Two-sided bounds for a Dirac particle in the sech well

In the continuum in two dimensions (ħ = c = 1, unit mass), the radial Dirac equations are G′ + κG/r = (1 + E − V)F and F′ − κF/r = (1 − E + V)G, with V = −2.2 sech(0.4r). Bound the lowest level above −1 for κ = −1/2, κ = −3/2 and κ = 1/2. Errors are relative to the binding energy 1 − E.

Bounds are rounded outwards (lower ones down, upper ones up). Errors come from the printed numbers.

Eliminating F shows that Q = ∫[(G′ + κG/r)²/(1 + E − V) + (1 − E + V)G²] dr vanishes on an eigenfunction. Its denominator is positive for E > −1, as V ≤ 0. Completing the square with any guess y(r) for −F/G gives Q ≥ ∫(1 + y²)(L − E)G² dr, where L = V + (1 − y² + y′ − 2κy/r)/(1 + y²). So E ≥ inf L. Since Q falls as E rises, any G with Q < 0 at a trial energy under 1 puts a level below it (Talman's minimax). Averages are taken in G². From a simple start, and with coefficients from convex optimization, each step adds the term that does best and can be rounded and proved in interval arithmetic, with near ties going to the shorter formula. A few of the others, picked by rank, are compared with it, using unrounded and uncertified optima. The tables give L at a few radii, the lower bound's error, and the time to round and prove it. Errors are measured from the middle of a validated node count's interval.

Take κ = −1/2.
1. With y = 0.3, L = V + (0.91 + 0.3/r)/1.09 ≥ −0.93, tightest at r ≈ 0.96.
2. Adding r/√(25 + r²) removes 94% of the error. That gain would be 94% as large with e^(−0.2r) and 35% with r/(0.5 + r). The constant drops out. With y = 1.33r/√(25 + r²), y′ + y/r = 1.33(50 + r²)/(25 + r²)^(3/2) and L ≥ −0.686, tightest at r ≈ 1.3.
3. Adding r/√(4 + r²) removes 65% of the error. That gain would be 96% as large with r/(25 + r²) and 2.7% with r/(0.05 + r). With y = 1.66r/√(25 + r²) − 0.139r/√(4 + r²), y′ + y/r = 1.66(50 + r²)/(25 + r²)^(3/2) − 0.139(8 + r²)/(4 + r²)^(3/2) and L ≥ −0.6757, tightest at r ≈ 1.7.
4. Adding r/(4 + r²) removes 71% of the error. That gain would be 66% as large with r/√(1 + r²) and 23% with e^(−0.2r). With y = 2.6r/√(25 + r²) − 0.88r/√(4 + r²) + 0.741r/(4 + r²), y′ + y/r = 2.6(50 + r²)/(25 + r²)^(3/2) − 0.88(8 + r²)/(4 + r²)^(3/2) + 5.928/(4 + r²)² and L ≥ −0.6718, tightest at r ≈ 0.82 and 2.2.
A node count gives −0.670216 < E < −0.670215.
step | L(0.1) | L(0.56) | L(1.2) | L(2) | L(3) | error | time
1 | 1.39 | −0.82 | −0.90 | −0.67 | −0.29 | 16% | 10 ms
2 | −0.668 | −0.675 | −0.686 | −0.668 | −0.583 | 0.95% | 60 ms
3 | −0.6749 | −0.6728 | −0.6732 | −0.6740 | −0.6337 | 0.33% | 0.2 s
4 | −0.6696 | −0.6713 | −0.6711 | −0.6714 | −0.6618 | 0.095% | 0.2 s
G = √r e^(−0.77r) has ⟨V⟩ ≈ −1.88891 and ⟨0.77²/(0.381 − V)⟩ ≈ 0.26934, whose sum is below −1.619, so E ≤ −0.619 (3.1%). G = √r e^(−1.45√(r² + 4)) has ⟨V⟩ ≈ −1.9355330 and ⟨(1.45r/√(4 + r²))²/(0.32997 − V)⟩ ≈ 0.2655024, whose sum is below −1.67003, so E ≤ −0.67003 (0.011%). The Schrödinger equation gives about −0.66871, rest mass included, which these bounds exclude even without the node count.

Take κ = −3/2.
1. With y = 0.4, L = V + (0.84 + 1.2/r)/1.16 ≥ −0.45, tightest at r ≈ 1.6.
2. Adding r/√(25 + r²) removes 92% of the error. That gain would be 92% as large with e^(−0.2r). The constant drops out. With y = 1.23r/√(25 + r²), y′ + 3y/r = 1.23(100 + 3r²)/(25 + r²)^(3/2) and L ≥ −0.262, tightest at r ≈ 1.9.
3. Adding r/(4 + r²) removes 52% of the error. That gain would be 95% as large with r/√(4 + r²). With y = 1.295r/√(25 + r²) − 0.089r/(4 + r²), y′ + 3y/r = 1.295(100 + 3r²)/(25 + r²)^(3/2) − 0.178(8 + r²)/(4 + r²)² and L ≥ −0.2531, tightest at r ≈ 0, 1.9 and ∞.
A node count gives −0.244889 < E < −0.244888.
step | L(0.5) | L(1.1) | L(1.8) | L(2.7) | L(4) | error | time
1 | 0.64 | −0.34 | −0.43 | −0.23 | 0.13 | 16% | 20 ms
2 | −0.224 | −0.246 | −0.261 | −0.240 | −0.160 | 1.4% | 70 ms
3 | −0.2504 | −0.2486 | −0.2528 | −0.2414 | −0.1811 | 0.66% | 0.2 s
G = r^(3/2) e^(−r) has ⟨V⟩ ≈ −1.63846 and ⟨1²/(0.787 − V)⟩ ≈ 0.42517, whose sum is below −1.213, so E ≤ −0.213 (2.6%). G = r^(3/2) e^(−1.58√(r² + 4)) has ⟨V⟩ ≈ −1.7082942 and ⟨(1.58r/√(4 + r²))²/(0.75537 − V)⟩ ≈ 0.4636548, whose sum is below −1.24463, so E ≤ −0.24463 (0.021%).

Take κ = 1/2.
1. With y = −0.73/r + 0.3, y′ − y/r = 1.46/r² − 0.3/r and L ≥ −0.5, tightest at r ≈ 1.6.
2. Adding e^(−0.2r) removes 95% of the error. That gain would be 99.9% as large with r/√(25 + r²). With y = −0.64/r + 1.34 − 1.451e^(−0.2r), y′ − y/r = 1.28/r² − 1.34/r + 0.2902(5 + r)e^(−0.2r)/r and L ≥ −0.3197, tightest at r ≈ 0.78 and 2.1.
3. Adding 1/(5 + r) removes 74% of the error. That gain would be 83% as large with r/(4 + r²). With y = −0.6928/r + 0.8 − 3.45e^(−0.2r) + 13.36/(5 + r), y′ − y/r = 1.3856/r² − 0.8/r + 0.69(5 + r)e^(−0.2r)/r − 13.36(5 + 2r)/(r(5 + r)²) and L ≥ −0.3133, tightest at r ≈ 0, 1.0 and 2.4.
A node count gives −0.311037 < E < −0.311035.
step | L(0.3) | L(0.9) | L(1.7) | L(2.6) | L(4) | error | time
1 | −0.08 | −0.31 | −0.48 | −0.28 | 0.14 | 14% | 80 ms
2 | −0.2568 | −0.3182 | −0.3169 | −0.3147 | −0.2596 | 0.66% | 0.1 s
3 | −0.2992 | −0.3130 | −0.3117 | −0.3131 | −0.2958 | 0.17% | 0.2 s
G = r^(3/2) e^(−r) has ⟨V⟩ ≈ −1.63846 and ⟨(2/r − 1)²/(0.723 − V)⟩ ≈ 0.36090, whose sum is below −1.277, so E ≤ −0.277 (2.6%). G = r^(3/2) e^(−1.76√(r² + 6.25)) has ⟨V⟩ ≈ −1.7042388 and ⟨(2/r − 1.76r/√(6.25 + r²))²/(0.68921 − V)⟩ ≈ 0.3934420, whose sum is below −1.31079, so E ≤ −0.31079 (0.019%).

Without the node counts, the best bounds above put E(−3/2) − E(−1/2) between 0.416 and 0.428, and E(1/2) − E(−3/2) between −0.069 and −0.057, which fixes the sign of this spin–orbit splitting.